A lower bound worked in full for nitrosomethane (CH₃NO), (4e, 4o)

The model geometry is Cs, with these bond lengths in Å: C–N 1.44; N–O 1.21; C–H1, C–H2 1.09; C–H3 1.09. Angles: O–N–C 117°, H3–C–N 114°, H1–C–N 107°. Dihedrals: H1–C–N–O −123°, H3–C–N–O 0°. H is the Coulomb Hamiltonian of 4 electrons in the 4 natural orbitals of a ¹A′ CASSCF/cc-pVDZ solution, with 10 inner orbitals (9 a′, 1 a″) kept full.

Orbitals (Cs labels; main atomic weights):
1 (a′): σ(N–O); O 2p 55%, N 2p 39%
2 (a″): π(N–O); O 2p 59%, N 2p 40%
3 (a″): π*(N–O); N 2p 56%, O 2p 40%
4 (a′): σ*(N–O); N 2p 36%, O 2p 32%

With E_pq = Σ_σ a†_pσ a_qσ, and leaving out the constant energy of the nuclei and inner orbitals, H = Σ h_pq E_pq + ½ Σ (pq|rs)(E_pq E_rs − δ_qr E_ps). The integrals below, rounded to whole millihartrees (mEh), define this finite model, whose lower bounds say nothing about the continuum. Those not related to them by permutation symmetry are zero.
h₁₁ = −2880, h₂₂ = −2337, h₃₃ = −2010, h₄₄ = −1776, h₁₄ = 127, h₂₃ = 174
(11|11) = 791, (22|22) = 584, (33|33) = 645, (44|44) = 864, (11|22) = 612, (11|33) = 625, (11|44) = 801, (22|33) = 597, (22|44) = 639, (33|44) = 677
(12|12) = 40, (13|13) = 20, (14|14) = 219, (23|23) = 204, (24|24) = 33, (34|34) = 46
(11|14) = −41, (11|23) = −51, (12|24) = −2, (12|34) = 38, (13|24) = 22, (13|34) = 3, (14|22) = −44, (14|23) = 168, (14|33) = −18, (14|44) = −32, (22|23) = −65, (23|33) = −31, (23|44) = −42, (24|34) = 1

Enclose its lowest singlet energy E by a trial state and a certificate short enough to check.

Energy bounds are rounded outwards (lower ones down, upper ones up), and floors on eigenvalues and the certificate's constant are rounded down. Gaps come from the printed energies.

The determinant Φ with occupations |2200⟩ has E₀ = 2h₁₁ + 2h₂₂ + (11|11) + (22|22) + 4(11|22) − 2(12|12) = −6691. These orthogonal functions have its spin:
E₃₂²Φ/2, with coupling to Φ (23|23) = 204, lies −2h₂₂ + 2h₃₃ − (22|22) + (33|33) − 4(11|22) + 4(11|33) + 2(12|12) − 2(13|13) = 807 above it
E₃₂E₄₁Φ, with squared norm 4 and coupling to Φ −2(13|24) + 4(14|23) = 628
E₄₁²Φ/2, with coupling to Φ (14|14) = 219
E₃₁²E₄₂²Φ/4, with coupling to Φ 0
On Φ and these, H − E₀ has the lower triangle [0; 204, 807; 628, 596, 7970; 219, 0, 596, 2403; 0, 219, 628, 204, 3244]. The coefficients 1, −0.2, −0.06, −0.08, 0.03 give E ≤ −6691 − 98.5716/1.0617 ≤ −6783.84. Full CI, which is numerically exact, gives E ≤ −6786.745, so the correlation energy E₀ − E is 95.745 mEh.

On 4 electrons, H is a sum over pairs of K = (h + h′)/3 + v, where h and h′ act on the pair's two electrons and v is their repulsion. A singlet has on average 3 singlet and 3 triplet pairs. Each costs at least K's lowest eigenvalue for its spin (the D condition). The normalized pair 11 has 2×(−2880)/3 + 791 = −1129.0, and 12 has (−2880 − 2337)/3 + 612 ± 40. Here are K's blocks, as rounded lower triangles, each with a floor on its eigenvalues that was proved by exact elimination.
Singlet 11, 14, 22, 23, 33, 44: [−1129.0; 1.9, −532.0; 40.0, −2.8, −974.0; 0, 60.0, −9.9, −648.0; 20.0, 4.2, 204.0, 38.2, −695.0; 219.0, 14.6, 33.0, 1.4, 46.0, −320.0] ≥ −1190.4
Singlet 12, 13, 24, 34: [−1087.0; 7.0, −985.0; −3.7, 206.0, −699.0; 190.0, 27.3, 17.0, −539.0] ≥ −1146.7
Triplet 12, 13, 24, 34: [−1167.0; 7.0, −1025.0; −0.3, −130.0, −765.0; −146.0, −21.3, 15.0, −631.0] ≥ −1204.3
Triplet 14, 23: [−970.0; 16.0, −1056.0] ≥ −1058.9
So E ≥ −3×1190.4 − 3×1204.3 = −7184.1, a gap of 415% of the correlation energy.

Holes give the Q condition. The full shell has the Fock elements F₁₁ = −2880 + 791 + 2×612 − 40 + 2×625 − 20 + 2×801 − 219 = 1708, F₂₂ = −2337 + 584 + 2×612 − 40 + 2×597 − 204 + 2×639 − 33 = 1666, F₃₃ = −2010 + 645 + 2×625 − 20 + 2×597 − 204 + 2×677 − 46 = 2163, F₄₄ = −1776 + 864 + 2×801 − 219 + 2×639 − 33 + 2×677 − 46 = 3024, F₁₄ = −71 and F₂₃ = −109, and the energy tr(h + F) = −442. Its 4 holes have −F for h and the same repulsion, and form 3 singlet and 3 triplet pairs.
Singlet 11, 14, 22, 23, 33, 44: [−347.7; −24.5, −557.3; 40.0, −2.8, −526.7; 0, 60.0, −40.5, −475.3; 20.0, 4.2, 204.0, 7.5, −797.0; 219.0, −11.8, 33.0, 1.4, 46.0, −1152.0] ≥ −1211.7
Singlet 12, 13, 24, 34: [−472.7; −14.7, −645.3; −22.3, 206.0, −891.3; 190.0, 8.7, −4.7, −1006.0] ≥ −1067.4
Triplet 12, 13, 24, 34: [−552.7; −14.7, −685.3; 18.3, −130.0, −957.3; −146.0, −2.7, −6.7, −1098.0] ≥ −1134.9
Triplet 14, 23: [−995.3; 16.0, −883.3] ≥ −997.6
So E ≥ −442 − 3×1211.7 − 3×1134.9 = −7481.8, a gap of 726%.

Subtracting squares first does better. Let γ_pq = ⟨E_pq⟩ and Γ_pq,rs = Σ_στ ⟨a†_pσ a†_qτ a_sτ a_rσ⟩ = Γ_qp,sr = Γ_rs,pq in a real state, so that ⟨H⟩ = Σ h_pq γ_pq + ½ Σ (pr|qs) Γ_pq,rs. ‖B‖² is ⟨B†B⟩ summed over any spin components, P†_pq = a†_p↑a†_q↓ + a†_q↑a†_p↓ (one term if p = q), T†_pq creates a normalized triplet pair, and σ_pq = a†_p σ a_q with Pauli's matrices.
s₁ = ‖E₁₄ + 0.48E₂₃ + 0.22E₃₂ + 0.14E₄₁‖² = 0.0196γ₁₁ + 0.0484γ₂₂ + 0.2304γ₃₃ + γ₄₄ + 1.0196Γ₁₄,₄₁ + 0.2788Γ₂₃,₃₂ + 0.28Γ₁₁,₄₄ + 0.5744Γ₁₂,₄₃ + 1.0216Γ₁₃,₄₂ + 0.2112Γ₂₂,₃₃
s₂ = ‖T†₁₄‖² = 3 − 1.5γ₁₁ − 1.5γ₄₄ + 0.5Γ₁₄,₁₄ − 0.5Γ₁₄,₄₁
s₃ = ‖E₃₄ + 0.69E₂₁ + 0.07E₁₃ + 0.07E₂₄‖² = 0.4761γ₁₁ + 0.0049γ₃₃ + 1.0049γ₄₄ + 0.0966γ₁₄ + 0.4761Γ₁₂,₂₁ + 0.0049Γ₁₃,₃₁ + 0.0049Γ₂₄,₄₂ + Γ₃₄,₄₃ + 0.0966Γ₁₁,₂₃ + 0.0966Γ₁₂,₂₄ + 1.38Γ₁₃,₂₄ + 0.0098Γ₁₄,₃₂ + 0.14Γ₁₄,₃₃ + 0.14Γ₂₄,₄₃
s₄ = ‖P†₁₁ + 0.22P†₂₂ + 0.1P†₄₄ + 0.08P†₃₃‖² = 1.0648 − γ₁₁ − 0.0484γ₂₂ − 0.0064γ₃₃ − 0.01γ₄₄ + 0.5Γ₁₁,₁₁ + 0.0242Γ₂₂,₂₂ + 0.0032Γ₃₃,₃₃ + 0.005Γ₄₄,₄₄ + 0.22Γ₁₁,₂₂ + 0.08Γ₁₁,₃₃ + 0.1Γ₁₁,₄₄ + 0.0176Γ₂₂,₃₃ + 0.022Γ₂₂,₄₄ + 0.008Γ₃₃,₄₄
s₅ = ‖σ₁₄ + 0.74σ₂₃ − 0.2σ₃₂ − 0.11σ₄₁‖² = 0.0363γ₁₁ + 0.12γ₂₂ + 1.6428γ₃₃ + 3γ₄₄ − 2.0242Γ₁₄,₁₄ − 1.0121Γ₁₄,₄₁ − 1.1752Γ₂₃,₂₃ − 0.5876Γ₂₃,₃₂ + 0.66Γ₁₁,₄₄ + 1.1256Γ₁₂,₃₄ + 0.5628Γ₁₂,₄₃ − 3.048Γ₁₃,₂₄ − 1.524Γ₁₃,₄₂ + 0.888Γ₂₂,₃₃
s₆ = ‖P†₂₃ − 0.59P†₂₂‖² = 2.3481 − 1.3481γ₂₂ − γ₃₃ + 1.18γ₂₃ + 0.17405Γ₂₂,₂₂ + Γ₂₃,₂₃ + Γ₂₃,₃₂ − 1.18Γ₂₂,₂₃
s₇ = ‖E₂₃ − 0.52E₁₄ + 0.15E₃₂ + 0.07E₄₁‖² = 0.0049γ₁₁ + 0.0225γ₂₂ + γ₃₃ + 0.2704γ₄₄ + 0.2753Γ₁₄,₄₁ + 1.0225Γ₂₃,₃₂ − 0.0728Γ₁₁,₄₄ − 0.016Γ₁₂,₄₃ − 1.019Γ₁₃,₄₂ + 0.3Γ₂₂,₃₃
s₈ = ‖E₂₄ + 0.96E₁₃ − 0.15E₂₁ − 0.03E₃₄‖² = 0.0225γ₁₁ + 0.9216γ₃₃ + 1.0009γ₄₄ − 0.3γ₁₄ + 0.0225Γ₁₂,₂₁ + 0.9216Γ₁₃,₃₁ + Γ₂₄,₄₂ + 0.0009Γ₃₄,₄₃ − 0.288Γ₁₁,₂₃ − 0.3Γ₁₂,₂₄ + 0.009Γ₁₃,₂₄ + 1.92Γ₁₄,₃₂ − 0.0576Γ₁₄,₃₃ − 0.06Γ₂₄,₄₃

In ⟨H⟩ − 524.3s₁ − 246.7s₂ − 128s₃ − 167s₄ − 43s₅ − 27.4s₆ − 91.3s₇ − 49s₈, these coefficients change:
constant: −3×246.7 − 1.0648×167 − 2.3481×27.4 ≥ −982.26
γ₁₁: −2880 − 0.0196×524.3 + 1.5×246.7 − 0.4761×128 + 167 − 0.0363×43 − 0.0049×91.3 − 0.0225×49 ≈ −2417.28
γ₂₂: −2337 − 0.0484×524.3 + 0.0484×167 − 0.12×43 + 1.3481×27.4 − 0.0225×91.3 ≈ −2324.57
γ₃₃: −2010 − 0.2304×524.3 − 0.0049×128 + 0.0064×167 − 1.6428×43 + 27.4 − 91.3 − 0.9216×49 ≈ −2310.06
γ₄₄: −1776 − 524.3 + 1.5×246.7 − 1.0049×128 + 0.01×167 − 3×43 − 0.2704×91.3 − 1.0009×49 ≈ −2259.94
γ₁₄: 254 − 0.0966×128 + 0.3×49 ≈ 256.34
γ₂₃: 348 − 1.18×27.4 ≈ 315.67
Γ₁₁,₁₁: 395.5 − 0.5×167 = 312
Γ₁₂,₂₁: 40 − 0.4761×128 − 0.0225×49 ≈ −22.04
Γ₁₃,₃₁: 20 − 0.0049×128 − 0.9216×49 ≈ −25.79
Γ₁₄,₁₄: 801 − 0.5×246.7 + 2.0242×43 ≈ 764.69
Γ₁₄,₄₁: 219 − 1.0196×524.3 + 0.5×246.7 + 1.0121×43 − 0.2753×91.3 ≈ −173.84
Γ₂₂,₂₂: 292 − 0.0242×167 − 0.17405×27.4 ≈ 283.19
Γ₂₃,₂₃: 597 + 1.1752×43 − 27.4 ≈ 620.13
Γ₂₃,₃₂: 204 − 0.2788×524.3 + 0.5876×43 − 27.4 − 1.0225×91.3 ≈ −37.66
Γ₂₄,₄₂: 33 − 0.0049×128 − 49 ≈ −16.63
Γ₃₃,₃₃: 322.5 − 0.0032×167 ≈ 321.97
Γ₃₄,₄₃: 46 − 128 − 0.0009×49 ≈ −82.04
Γ₄₄,₄₄: 432 − 0.005×167 ≈ 431.17
Γ₁₁,₂₂: 40 − 0.22×167 = 3.26
Γ₁₁,₂₃: −0.0966×128 + 0.288×49 ≈ 1.75
Γ₁₁,₃₃: 20 − 0.08×167 = 6.64
Γ₁₁,₄₄: 219 − 0.28×524.3 − 0.1×167 − 0.66×43 + 0.0728×91.3 ≈ 33.76
Γ₁₂,₂₄: −4 − 0.0966×128 + 0.3×49 ≈ −1.66
Γ₁₂,₃₄: 44 − 1.1256×43 ≈ −4.4
Γ₁₂,₄₃: 336 − 0.5744×524.3 − 0.5628×43 + 0.016×91.3 ≈ 12.1
Γ₁₃,₂₄: 76 − 1.38×128 + 3.048×43 − 0.009×49 ≈ 29.98
Γ₁₃,₄₂: 336 − 1.0216×524.3 + 1.524×43 + 1.019×91.3 ≈ −41.06
Γ₁₄,₃₂: 44 − 0.0098×128 − 1.92×49 ≈ −51.33
Γ₁₄,₃₃: 6 − 0.14×128 + 0.0576×49 ≈ −9.1
Γ₂₂,₂₃: −130 + 1.18×27.4 ≈ −97.67
Γ₂₂,₃₃: 204 − 0.2112×524.3 − 0.0176×167 − 0.888×43 − 0.3×91.3 ≈ 24.75
Γ₂₂,₄₄: 33 − 0.022×167 ≈ 29.33
Γ₂₄,₄₃: 2 − 0.14×128 + 0.06×49 = −12.98
Γ₃₃,₄₄: 46 − 0.008×167 ≈ 44.66
Sharing each, unrounded, among its equal moments gives new integrals, and a new K.
Singlet 11, 14, 22, 23, 33, 44: [−987.52; 2.44, −968.22; 3.26, −2.83, −983.33; 1.24, 12.33, 5.34, −962.40; 6.64, −6.43, 24.75, 30.56, −896.11; 33.76, 15.16, 29.33, 1.41, 44.66, −644.30] ≥ −991.03
Singlet 12, 13, 24, 34: [−990.66; 1.61, −976.56; −2.11, −5.54, −905.80; 3.85, 27.72, 4.12, −928.38] ≥ −991.02
Triplet 12, 13, 24, 34: [−946.57; 1.61, −924.99; 0.45, 35.52, −872.54; −8.25, −21.72, 17.10, −764.29] ≥ −946.97
Triplet 14, 23: [−620.54; 63.67, −887.08] ≥ −901.51
So E ≥ −982.26 − 3×991.03 − 3×946.97 = −6796.26, a gap of 9.9%, and with the short trial state −6796.26 ≤ E ≤ −6783.84.

What each square buys, with the weights optimized afresh each time:
square | E ≥ with those up to it | E ≥ with all but it
s₁ | −7011 | −7042
s₂ | −6896.6 | −7000
s₃ | −6884.4 | −6862.9
s₄ | −6829.2 | −6865.3
s₅ | −6820.5 | −6822.3
s₆ | −6809.0 | −6807.9
s₇ | −6806.0 | −6807.0
s₈ | −6796.1 | −6806.0

A semidefinite program over all squares of aa, a†a† and a†a (DQG) certifies −6789.41 (a gap of 2.8%, in 0.02 s). Adding T1 and T2′, the sums of two squares of cubic operators whose three-electron terms cancel, gives −6786.882 (a gap of 0.14%, in 0.04 s).